A wire network of seven cells at flux 1/3 per square

· 1 2 3 4
5 6 7 · ·

Equal digits mark the unit squares of one cell, and thin wires follow the cells' outlines. With f = 1/3 flux quanta per square, bound the lowest eigenvalue λ of (−i d/ds − a)², where a is the vector potential along a wire and junctions are Kirchhoff. In a superconductor, λ sets the Little–Parks shift of Tc.

Bounds are rounded outwards (lower ones down, upper ones up). Percentages come from the printed bounds.

From the picture's lower left corner, the junctions are at A(2, 2), B(3, 2), C(4, 2), D(1, 1), E(2, 1), F(3, 1), G(4, 1), H(1, 0), I(2, 0). A ring of length P whose flux is δ from an integer costs at least (2πδ/P)². Share out each wire's kinetic energy among rings:

cells enclosed | wires | P | flux | level | share | share×level ≥
1 | AD AE DE | 4 | 1/3 | π²/36 | 1/2 | 0.137
2 | AB AE BF EF | 4 | 1/3 | π²/36 | 1/2 | 0.137
3 | BC BF CG FG | 4 | 1/3 | π²/36 | 1/2 | 0.137
4 | CG CG′ | 4 | 1/3 | π²/36 | 1/2 | 0.137
5 | DH DH′ | 4 | 1/3 | π²/36 | 1/2 | 0.137
6 | DE DH EI HI | 4 | 1/3 | π²/36 | 1/2 | 0.137
7 | EF EI FI | 4 | 1/3 | π²/36 | 1/2 | 0.137
1, 2, 3, 4, 5, 6, 7 | AB AD BC CG′ DH′ FG FI HI | 14 | 7/3 | π²/441 | 1/2 | 0.011

No wire's shares may exceed 1 in all, and each wire collects share×level from every ring through it. The phase θ is for later.

wire | cells beside it | ℓ | θ = 2πf∫x dy | share used | cost per probability
AB | 2 | 1 | 0 | 1 | 0.137 + 0.011 = 0.148
AD | 1 | 2 | −2π/3 | 1 | 0.137 + 0.011 = 0.148
AE | 1, 2 | 1 | −4π/3 | 1 | 0.137 + 0.137 = 0.274
BC | 3 | 1 | 0 | 1 | 0.137 + 0.011 = 0.148
BF | 2, 3 | 1 | −2π | 1 | 0.137 + 0.137 = 0.274
CG | 3, 4 | 1 | −8π/3 | 1 | 0.137 + 0.137 = 0.274
CG′ | 4 | 3 | −10π/3 | 1 | 0.137 + 0.011 = 0.148
DE | 1, 6 | 1 | 0 | 1 | 0.137 + 0.137 = 0.274
DH | 5, 6 | 1 | −2π/3 | 1 | 0.137 + 0.137 = 0.274
DH′ | 5 | 3 | 0 | 1 | 0.137 + 0.011 = 0.148
EF | 2, 7 | 1 | 0 | 1 | 0.137 + 0.137 = 0.274
EI | 6, 7 | 1 | −4π/3 | 1 | 0.137 + 0.137 = 0.274
FG | 3 | 1 | 0 | 1 | 0.137 + 0.011 = 0.148
FI | 7 | 2 | −2π | 1 | 0.137 + 0.011 = 0.148
HI | 6 | 1 | 0 | 1 | 0.137 + 0.011 = 0.148

The cheapest wire bounds the whole, so λ ≥ 0.148, set by AB, AD, BC, CG′, DH′, FG, FI and HI. From above, London's trial state has constant modulus. If its phase winds (0, 1, 0, 0, 0, 1, 0) times around the cells, its loop currents 2πj obey Kirchhoff's equations, with lengths as resistances and winding − flux as the source:

4j₁ − j₂ − j₆ = −1/3
−j₁ + 4j₂ − j₃ − j₇ = 1 − 1/3
−j₂ + 4j₃ − j₄ = −1/3
−j₃ + 4j₄ = −1/3
4j₅ − j₆ = −1/3
−j₁ − j₅ + 4j₆ − j₇ = 1 − 1/3
−j₂ − j₆ + 4j₇ = −1/3

Thus j ≈ (−0.009884, 0.143515, −0.072841, −0.101543, −0.045762, 0.150284, −0.009884), and Σj×(right side) ≈ 0.27584. Times 4π², over the total length 21, this gives λ ≤ 0.5186. The windings (0, 0, 1, 0, 0, 1, 0) give the next-lowest value, 0.5267.

Solving on each wire gives an exact count. The levels below k² number Σ⌊kℓ/π⌋ plus the negative pivots of the Hermitian matrix with diagonal Σ cot kℓ and off-diagonals −Σexp(iθ)/sin kℓ.

Here every kℓ is below π, so only the pivots count.

k | pivots, A to I | count
0.6363 | 3.01, 3.12, 1.45, 2.12, 3.01, 2.36, 0.447, 0.721, 0.00099 | 0
0.6364 | 3.01, 3.12, 1.45, 2.12, 3.01, 2.36, 0.446, 0.718, −0.0060 | 1

The count gives 0.40487 ≤ λ ≤ 0.40501. The rings reach 37% of that upper bound, and London's exceeds it by 28%.

The three methods at this and other fields:

flux f | rings' bound, best shares | λ | London's bound | windings
1/20 | 0.0103 | 0.0176 to 0.0177 | 0.0177 | (0, 0, 0, 0, 0, 0, 0)
1/10 | 0.0409 | 0.0696 to 0.0697 | 0.0707 | (0, 0, 0, 0, 0, 0, 0)
1/5 | 0.119 | 0.243 to 0.244 | 0.283 | (0, 0, 0, 0, 0, 0, 0)
3/10 | 0.156 | 0.384 to 0.385 | 0.481 | (0, 1, 0, 0, 0, 0, 0)
1/3 | 0.148 | 0.40487 to 0.40501 | 0.519 | (0, 1, 0, 0, 0, 1, 0)
2/5 | 0.201 | 0.451 to 0.452 | 0.537 | (0, 1, 0, 0, 0, 1, 0)
1/2 | 0.333 | 0.465 to 0.466 | 0.567 | (0, 1, 0, 1, 0, 1, 0)